Which importance score picks the best cubic operators

Example 1: [Cl···CH₃···OOH]⁻ with C 2.47 Å from Cl and 1.65 Å from O6 (singlet), in the valence orbitals of 6-31G

The reacting complex [Cl···CH₃···OOH]⁻, with C 2.47 Å from Cl and 1.65 Å from O6, in a straight line. Its nuclei are fixed at these points, in Å:
C 0.324 −0.204 0
H2 −0.755 −0.217 0
H3 0.832 0.02 −0.927
H4 0.832 0.02 0.927
Cl −0.04 2.239 0
O6 0.568 −1.836 0
O7 −0.763 −2.335 0
H8 −0.62 −3.29 0
We keep 28 electrons in 20 localized RHF/6-31G valence orbitals, freeze 16 core electrons and leave out everything beyond the span of the intrinsic atomic orbitals (built on a minimal ANO-RCC basis). Filled in Hartree–Fock: 1 = σ(C–H2), 2 = σ(C–H3), 3 = σ(C–H4), 4 = σ(C–O6), 5 = s(Cl), 6 = p(Cl), 7 = p′(Cl), 8 = pz(Cl), 9 = sp(O6), 10 = pz(O6), 11 = σ(O6–O7), 12 = sp(O7), 13 = pz(O7), 14 = σ(O7–H8). Empty: 15 = σ*(C–H2), 16 = σ*(C–H3), 17 = σ*(C–H4), 18 = σ*(C–O6), 19 = σ*(O6–O7), 20 = σ*(O7–H8).

H is the Hamiltonian in these orbitals, defined by its integrals rounded to doubles, and E₀ is its lowest singlet energy, in this finite basis and not the continuum. Energies are in millihartree, measured from the Hartree–Fock energy, rounded to −649.21668 hartree. Hartree–Fock means the solution that our iterations reach, which need not be the lowest. Bounds are proved, rounding errors included, and other numbers are only computed. The bounds are rounded outwards, and the windows between them come from the printed numbers. A solve can stop short of its optimum, usually by under 0.1 millihartree, so two solves of the same program can differ slightly.

A lower bound L comes from a semidefinite program that writes H − L as a sum of squares, plus terms that vanish at this electron number and spin. The P, Q and G conditions supply the squares O†O in which O is a sum of terms a_p a_q (P), of terms a†_p a†_q (Q), or of terms a†_p a_q and a constant (G). The T2′ condition supplies (C + u)†(C + u) + (C + v)(C + v)†, whose three-body parts cancel. Here C is a sum of cubic terms a†_p a_q a_r, and u and v are sums of single annihilators. We use the doublet part of T2′, in which C has spin ½ and is a sum of terms E_pq a_r, where E_pq = a†_p↑ a_q↑ + a†_p↓ a_q↓. The dual program minimizes the energy over one- and two-electron density matrices that give the vanishing terms a zero mean and no allowed square a negative one. No real state need have these relaxed density matrices. A square's mean is a quadratic form in its coefficients, so each condition says that this form's matrix has no negative eigenvalue. To write it, we normal-order the terms with respect to Hartree–Fock, and count distinct products of spin-orbital operators as orthonormal.

An upper bound comes from a trial state, for which we try two or more choices of orbitals and starting point, suggested by a rough solve with T2′, and keep the most promising. Apart from the bound, we compute the state's second-order perturbation correction, from a random sample of its terms if there are too many to sum.

A selected-CI trial state of about 1.5 million determinants in localized orbitals gives E₀ ≤ −164.4, and second-order perturbation theory would lower its energy by less than 0.01. P, Q and G give E₀ ≥ −200.4, so the window between the bounds is 36.0 wide.

The whole T2′ matrix has rows for 20³ = 8000 index triples pqr. It gives E₀ ≥ −165.5, a window of 1.1. We now start from no triples, and add them in batches. In each round every score below proposes the remaining triples that it ranks highest, we solve with each proposal, and we keep the one that gains most. The batches' sizes are drawn at random, first as 2% to 4% of all triples and then as 45% to 90% of those that we have, and rounded to one figure. We stop once we have 97% of the whole matrix's gain, or when the next batch, before rounding, would take us past 70% of its triples. The triples pqr and prq go together, with the larger of their scores. We work out the scores with energies in hartree, and add 10⁻⁷ d_p d_q d_r to break ties. Here d_p is how far the trial state's occupation of p lies from Hartree–Fock's, and Γ_ps,qr = Σ_στ ⟨a†_pσ a†_sτ a_rτ a_qσ⟩ is the two-electron density matrix.
- least change: the least of d_p, d_q and d_r.
- median change: the median of d_p, d_q and d_r.
- trial Γ: the sum of Γ_ps,qr² over s in the trial state, for p and s different from q and r.
- discrepancy: the sum over s of the squared difference between the present relaxed Γ_ps,qr and the trial state's.
- eigenvectors: the squared coefficient of the triple in the ten lowest eigenvectors of the whole T2′ matrix at the present relaxed density matrices, each weighted by the size of its eigenvalue, and averaged over pqr and prq.
- weighted eigenvectors: the triple's diagonal element in the whole T2′ matrix at the present relaxed density matrices, times its squared coefficient in the ten lowest eigenvectors, each weighted by the size of its eigenvalue, and averaged over pqr and prq.
- random: a random number.

In order of the orbitals, d = 0.023, 0.023, 0.023, 0.037, 0.000, 0.002, 0.000, 0.000, 0.009, 0.002, 0.057, 0.008, 0.001, 0.023, 0.022, 0.022, 0.022, 0.045, 0.070, 0.027.

Before trying a change, we find the lowest and the fifth-lowest eigenvalue of the enlarged T2′ matrix at the present relaxed density matrices, in thousandths. A negative eigenvalue is a violation, and any above −0.05 is shown as 0. For each proposal we also give its two highest triples, and its commonest patterns. A pattern such as e†ff says that p is an empty valence orbital and q and r are filled.

Round 1, with a batch of at most 200 triples.
score | highest triples | patterns | lowest eigenvalue | fifth
least change | (19,19,19) (11,19,19) | e†fe 26%, f†fe 24%, e†ee 14% | −8.2 | −4.3
median change | (19,19,19) (11,19,19) | f†fe 27%, e†fe 24%, f†ff 16% | −6.9 | −1.9
trial Γ | (11,19,19) (19,11,11) | e†ff 48%, f†ee 44% | −8.0 | −3.0
discrepancy | (1,17,16) (3,16,15) | e†ff 36%, f†ee 30%, f†fe 24% | −10.3 | −5.0
eigenvectors | (19,19,11) (19,19,19) | f†fe 34%, e†ee 26%, e†fe 20% | −12.3 | −7.6
weighted eigenvectors | (11,19,19) (19,11,11) | e†ff 38%, f†ee 34% | −14.8 | −7.6
random | (16,15,3) (19,7,1) | f†fe 40%, f†ff 26%, e†ff 15% | 0 | 0
Gains (here and below, from the unrounded bounds), largest first: weighted eigenvectors 11.5, eigenvectors 7.8, discrepancy 5.8, trial Γ 5.0, least change 0.77, median change 0.48, random 0.01.
The best proposal makes 199 triples and gives E₀ ≥ −188.8, a window of 24.4.

Round 2, with a batch of at most 200 triples.
score | highest triples | patterns | lowest eigenvalue | fifth
least change | (18,19,11) (11,18,11) | f†fe 29%, e†fe 26%, f†ff 14% | −6.1 | −3.8
median change | (19,20,19) (20,19,19) | f†fe 33%, e†fe 22%, f†ff 20% | −4.8 | −2.9
trial Γ | (11,20,19) (19,14,11) | e†ff 49%, f†ee 41% | −4.8 | −3.5
discrepancy | (14,19,18) (8,19,8) | f†fe 43%, e†ff 22%, f†ff 18% | −4.8 | −2.9
eigenvectors | (20,20,14) (20,20,20) | e†fe 32%, e†ee 24%, f†ff 22% | −9.7 | −5.6
weighted eigenvectors | (12,20,20) (20,20,14) | e†ff 30%, f†ee 28%, e†ee 13% | −11.2 | −6.1
random | (20,15,6) (2,13,13) | f†ff 42%, f†fe 25%, e†fe 14% | −2.4 | −0.7
Gains, largest first: weighted eigenvectors 8.4, trial Γ 7.2, eigenvectors 5.5, discrepancy 3.8, least change 2.9, median change 2.7, random 0.83.
The best proposal makes 399 triples and gives E₀ ≥ −180.4, a window of 16.0.

Round 3, with a batch of at most 200 triples.
score | highest triples | patterns | lowest eigenvalue | fifth
least change | (18,19,11) (19,18,18) | f†fe 32%, e†fe 26%, f†ff 20% | −4.0 | −2.0
median change | (2,19,19) (3,19,19) | f†fe 29%, e†fe 27%, f†ff 19% | −3.4 | −1.2
trial Γ | (10,19,19) (13,19,19) | e†ff 44%, f†ee 32%, e†fe 13% | −2.1 | −1.4
discrepancy | (3,19,16) (16,4,3) | f†ff 25%, f†fe 24%, e†ff 23% | −2.8 | −1.3
eigenvectors | (18,19,11) (17,17,15) | e†fe 34%, f†fe 27%, e†ee 26% | −6.1 | −4.7
weighted eigenvectors | (18,19,11) (17,17,15) | e†fe 27%, e†ff 19%, e†ee 17% | −6.2 | −4.2
random | (8,15,11) (18,17,16) | f†ff 37%, f†fe 34%, e†fe 14% | −2.3 | −0.4
Gains, largest first: trial Γ 4.5, weighted eigenvectors 4.3, discrepancy 3.9, eigenvectors 3.2, least change 1.7, median change 1.4, random 0.79.
The best proposal makes 599 triples and gives E₀ ≥ −175.9, a window of 11.5.

Round 4, with a batch of at most 300 triples.
score | highest triples | patterns | lowest eigenvalue | fifth
least change | (18,19,11) (19,18,18) | f†fe 37%, f†ff 26%, e†fe 23% | −4.5 | −2.5
median change | (2,19,19) (3,19,19) | e†fe 35%, f†fe 32%, f†ff 12% | −4.3 | −1.5
trial Γ | (16,12,2) (11,18,16) | e†ff 54%, f†ee 29% | −0.9 | −0.7
discrepancy | (1,20,19) (8,18,8) | f†ff 31%, f†fe 25%, e†ff 17% | −3.4 | −1.9
eigenvectors | (18,19,11) (17,17,15) | f†fe 31%, e†fe 29%, e†ee 25% | −6.3 | −5.0
weighted eigenvectors | (18,19,11) (17,17,15) | e†fe 32%, e†ee 24%, f†fe 23% | −6.2 | −4.7
random | (18,19,14) (4,15,1) | f†ff 39%, f†fe 25%, e†fe 15% | −1.5 | −0.6
Gains, largest first: eigenvectors 4.4, discrepancy 4.0, weighted eigenvectors 3.9, trial Γ 2.0, least change 1.9, median change 1.7, random 0.95.
The best proposal makes 898 triples and gives E₀ ≥ −171.5, a window of 7.1.

Round 5, with a batch of at most 500 triples.
score | highest triples | patterns | lowest eigenvalue | fifth
least change | (18,18,11) (4,11,11) | f†fe 32%, f†ff 31%, e†fe 18% | −1.2 | −0.8
median change | (2,19,19) (3,19,19) | f†fe 35%, e†fe 25%, f†ff 23% | −1.2 | −0.8
trial Γ | (16,12,2) (11,18,16) | e†ff 47%, f†ee 28%, f†fe 13% | −1.0 | −0.7
discrepancy | (1,20,19) (19,3,1) | f†ff 31%, e†ff 26%, f†ee 23% | −1.2 | −0.7
eigenvectors | (18,17,3) (18,16,2) | f†fe 47%, f†ff 30%, e†fe 18% | −2.2 | −1.4
weighted eigenvectors | (11,17,11) (11,16,11) | f†fe 28%, f†ff 23%, e†fe 22% | −2.1 | −1.6
random | (11,15,8) (1,17,7) | f†fe 38%, f†ff 37%, e†fe 12% | −0.5 | −0.3
Gains, largest first: weighted eigenvectors 3.0, eigenvectors 2.8, discrepancy 2.5, trial Γ 2.4, median change 1.5, least change 1.3, random 0.69.
The best proposal makes 1398 triples and gives E₀ ≥ −168.5, a window of 4.1.

Round 6, with a batch of at most 700 triples.
score | highest triples | patterns | lowest eigenvalue | fifth
least change | (19,20,18) (18,20,11) | f†fe 31%, e†fe 28%, f†ff 14% | −0.6 | −0.4
median change | (19,19,10) (19,19,13) | f†fe 33%, e†fe 28%, f†ff 15% | −0.4 | −0.3
trial Γ | (20,14,3) (17,11,10) | e†ff 47%, f†ee 25%, f†fe 13% | −0.7 | −0.4
discrepancy | (2,20,17) (8,18,16) | e†ff 39%, f†ee 24%, f†ff 22% | −0.7 | −0.5
eigenvectors | (13,19,13) (13,13,11) | f†fe 54%, f†ff 36% | −0.8 | −0.6
weighted eigenvectors | (19,20,18) (4,11,3) | f†fe 29%, e†ff 24%, f†ff 18% | −0.9 | −0.7
random | (6,8,2) (13,8,4) | f†ff 44%, f†fe 29%, e†ff 12% | −0.3 | −0.2
Gains, largest first: weighted eigenvectors 2.1, discrepancy 1.8, trial Γ 1.6, eigenvectors 1.4, least change 0.73, median change 0.60, random 0.52.
The best proposal makes 2097 triples and gives E₀ ≥ −166.4, a window of 2.0.

So 26% of the triples gain 34.0 of the possible 34.9, or 97%.

Example 2: the ethylenebromonium ion with its C2–H7 bond stretched to 1.40 Å, in the valence orbitals of 6-31G

The definitions and methods carry over from above, with every symbol now referring to this example.

The ethylenebromonium ion (C₂H₄Br⁺, SMILES C1C[Br+]1, with its heavy atoms numbered from the left), with its C2–H7 bond stretched from 1.09 to 1.40 Å. Its nuclei are fixed at these points, in Å:
C1 −0.003 −0.741 −1.238
C2 0.024 0.724 −1.245
Br 0.002 −0.001 0.594
H4 0.907 −1.298 −1.449
H5 −0.931 −1.264 −1.457
H6 0.954 1.245 −1.46
H7 −1.145 1.439 −1.532
We keep 18 electrons in 16 localized RHF/6-31G valence orbitals, freeze 32 core electrons and leave out everything beyond the span of the intrinsic atomic orbitals (built on a minimal ANO-RCC basis). Filled in Hartree–Fock: 1 = σ(C1–C2), 2 = σ(C1–C2–Br), 3 = σ(C1–H4), 4 = σ(C1–H5), 5 = σ(C2–H6), 6 = σ(C2–H7), 7 = s(Br), 8 = p(Br), 9 = p′(Br). Empty: 10 = σ*(C1–C2), 11 = σ*(C1–Br), 12 = σ*(C1–H4), 13 = σ*(C1–H5), 14 = σ*(C2–Br), 15 = σ*(C2–H6), 16 = σ*(C2–H7).

Energies are in millihartree, measured from the Hartree–Fock energy, rounded to −2649.69287 hartree.

A selected-CI trial state of about 1.5 million determinants in localized orbitals gives E₀ ≤ −169.4, and second-order perturbation theory would lower its energy by 0.03. P, Q and G give E₀ ≥ −225.1, so the window between the bounds is 55.7 wide.

The whole T2′ matrix has rows for 16³ = 4096 index triples pqr. It gives E₀ ≥ −171.1, a window of 1.7. We now start from no triples, and add them in batches.
- occupied annihilators: how many of q and r are occupied in Hartree–Fock.
- amplitudes: the sum over s of the squared first-order amplitude (pq|sr)/(|f_p − f_q| + |f_s − f_r|), with f the diagonal of the spin-averaged Fock matrix, when q and r are occupied and p and s empty or the reverse.
- relaxed Γ: the sum of Γ_ps,qr² over s in the present relaxed density matrices, for p and s different from q and r.

In order of the orbitals, d = 0.028, 0.045, 0.023, 0.023, 0.024, 0.050, 0.007, 0.036, 0.002, 0.028, 0.047, 0.022, 0.022, 0.048, 0.022, 0.050.

Round 1, with a batch of at most 100 triples.
score | highest triples | patterns | lowest eigenvalue | fifth
median change | (6,6,6) (6,16,6) | f†fe 26%, f†ff 25%, e†fe 18% | −5.8 | −2.9
occupied annihilators | (6,6,6) (16,6,6) | e†ff 53%, f†ff 47% | −0.5 | 0
amplitudes | (6,16,16) (16,6,6) | f†ee 51%, e†ff 49% | −6.7 | 0
relaxed Γ | (6,16,16) (16,6,6) | f†ee 53%, e†ff 47% | −8.5 | −1.6
discrepancy | (6,15,10) (10,6,5) | e†ff 43%, f†ee 40%, f†ff 12% | 0 | 0
eigenvectors | (1,10,1) (14,14,14) | e†ee 43%, f†ff 28%, f†fe 16% | −6.9 | −2.2
Gains (here and below, from the unrounded bounds), largest first: relaxed Γ 2.5, amplitudes 1.4, eigenvectors 1.1, median change 0.84, occupied annihilators 0.02, discrepancy 0.02.
The best proposal makes 99 triples and gives E₀ ≥ −222.5, a window of 53.1.

Round 2, with a batch of at most 70 triples.
score | highest triples | patterns | lowest eigenvalue | fifth
median change | (6,6,6) (6,16,6) | f†ff 36%, f†fe 26%, e†fe 14% | −6.6 | −3.5
occupied annihilators | (6,6,6) (14,6,6) | f†ff 59%, e†ff 41% | −4.4 | −2.6
amplitudes | (4,13,11) (3,12,11) | e†ff 54%, f†ee 46% | −4.3 | −3.1
relaxed Γ | (2,12,11) (1,11,11) | e†ff 53%, f†ee 47% | −6.4 | −3.8
discrepancy | (2,8,2) (6,15,14) | f†ee 41%, e†ff 33%, f†ff 17% | −8.0 | −2.5
eigenvectors | (11,11,2) (14,14,2) | f†ff 31%, e†ee 31%, e†fe 29% | −7.0 | −5.0
Gains, largest first: eigenvectors 4.7, relaxed Γ 4.3, amplitudes 3.8, discrepancy 2.7, median change 2.3, occupied annihilators 1.6.
The best proposal makes 169 triples and gives E₀ ≥ −217.9, a window of 48.5.

Round 3, with a batch of at most 100 triples.
score | highest triples | patterns | lowest eigenvalue | fifth
median change | (6,14,6) (14,6,6) | f†fe 30%, f†ff 20%, e†fe 20% | −6.3 | −3.8
occupied annihilators | (14,6,6) (11,6,6) | f†ff 51%, e†ff 49% | −4.7 | −2.2
amplitudes | (4,13,11) (3,12,11) | e†ff 59%, f†ee 41% | −6.8 | −4.6
relaxed Γ | (2,12,11) (1,11,11) | e†ff 52%, f†ee 48% | −8.4 | −4.1
discrepancy | (2,8,2) (8,8,2) | e†ff 43%, f†ee 32%, f†ff 22% | −6.3 | −3.5
eigenvectors | (5,5,5) (4,4,4) | e†ee 38%, f†ff 29%, e†fe 18% | −5.9 | −4.2
Gains, largest first: relaxed Γ 8.5, amplitudes 8.4, eigenvectors 5.0, discrepancy 4.8, median change 2.4, occupied annihilators 2.2.
The best proposal makes 269 triples and gives E₀ ≥ −209.3, a window of 39.9.

Round 4, with a batch of at most 200 triples.
score | highest triples | patterns | lowest eigenvalue | fifth
median change | (6,14,6) (14,6,6) | e†fe 31%, f†fe 28%, e†ee 16% | −7.1 | −5.1
occupied annihilators | (14,6,6) (11,6,6) | f†ff 58%, e†ff 42% | −4.9 | −3.4
amplitudes | (11,7,7) (14,6,6) | e†ff 55%, f†ee 45% | −7.1 | −5.0
relaxed Γ | (14,8,5) (8,15,14) | f†ee 52%, e†ff 48% | −8.0 | −5.6
discrepancy | (16,4,3) (2,8,2) | f†ff 31%, e†ff 28%, f†ee 26% | −7.6 | −5.0
eigenvectors | (5,5,5) (4,4,4) | e†ee 31%, f†ff 28%, e†fe 21% | −8.9 | −7.4
Gains, largest first: relaxed Γ 11.9, amplitudes 11.9, eigenvectors 8.9, discrepancy 8.2, median change 4.8, occupied annihilators 4.6.
The best proposal makes 469 triples and gives E₀ ≥ −197.4, a window of 28.0.

Round 5, with a batch of at most 300 triples.
score | highest triples | patterns | lowest eigenvalue | fifth
median change | (6,14,6) (6,11,6) | e†fe 37%, f†fe 27%, e†ee 21% | −8.3 | −6.0
occupied annihilators | (11,6,6) (2,6,6) | f†ff 65%, e†ff 35% | −9.1 | −3.9
amplitudes | (9,14,14) (1,12,12) | e†ff 60%, f†ee 40% | −5.9 | −3.1
relaxed Γ | (14,9,8) (6,15,11) | e†ff 51%, f†ee 45% | −5.5 | −3.4
discrepancy | (6,15,11) (8,8,2) | f†ff 30%, e†ff 26%, f†ee 24% | −6.9 | −5.3
eigenvectors | (15,15,5) (5,5,5) | e†fe 29%, f†fe 25%, e†ee 24% | −12.0 | −9.6
Gains, largest first: eigenvectors 10.7, discrepancy 7.3, relaxed Γ 6.5, amplitudes 6.4, median change 4.6, occupied annihilators 4.4.
The best proposal makes 768 triples and gives E₀ ≥ −186.7, a window of 17.3.

Round 6, with a batch of at most 400 triples.
score | highest triples | patterns | lowest eigenvalue | fifth
median change | (11,6,6) (2,6,6) | e†fe 39%, f†fe 23%, e†ee 22% | −4.0 | −2.4
occupied annihilators | (11,6,6) (2,6,6) | f†ff 62%, e†ff 38% | −3.1 | −2.1
amplitudes | (9,14,14) (1,12,12) | e†ff 58%, f†ee 42% | −4.2 | −2.0
relaxed Γ | (14,9,8) (9,16,11) | e†ff 50%, f†ee 38% | −4.1 | −2.4
discrepancy | (6,15,12) (4,15,12) | e†ff 42%, f†ee 31%, f†ff 16% | −3.7 | −2.0
eigenvectors | (10,16,6) (1,3,1) | e†fe 36%, f†fe 34%, e†ee 20% | −5.8 | −4.1
Gains, largest first: relaxed Γ 6.6, amplitudes 6.3, eigenvectors 6.3, discrepancy 5.5, occupied annihilators 3.9, median change 3.2.
The best proposal makes 1168 triples and gives E₀ ≥ −180.2, a window of 10.8.

Round 7, with a batch of at most 1000 triples.
score | highest triples | patterns | lowest eigenvalue | fifth
median change | (2,6,6) (8,6,6) | f†fe 38%, e†fe 27%, f†ff 22% | −5.2 | −3.5
occupied annihilators | (2,6,6) (6,2,2) | f†ff 64%, e†ff 17%, e†fe 10% | −4.0 | −2.6
amplitudes | (6,11,11) (10,6,3) | f†fe 28%, e†fe 26%, e†ff 17% | −5.2 | −3.5
relaxed Γ | (10,6,3) (8,14,2) | f†fe 34%, e†fe 26%, e†ff 16% | −4.9 | −3.8
discrepancy | (2,8,2) (8,9,8) | f†fe 35%, f†ff 19%, e†fe 16% | −4.9 | −4.0
eigenvectors | (15,15,10) (1,3,1) | f†fe 36%, e†fe 26%, f†ff 23% | −6.2 | −5.0
Gains, largest first: eigenvectors 7.4, relaxed Γ 6.6, discrepancy 6.5, median change 5.2, amplitudes 5.2, occupied annihilators 4.6.
The best proposal makes 2168 triples and gives E₀ ≥ −172.8, a window of 3.4.

So 53% of the triples gain 52.3 of the possible 54.0, or 97%.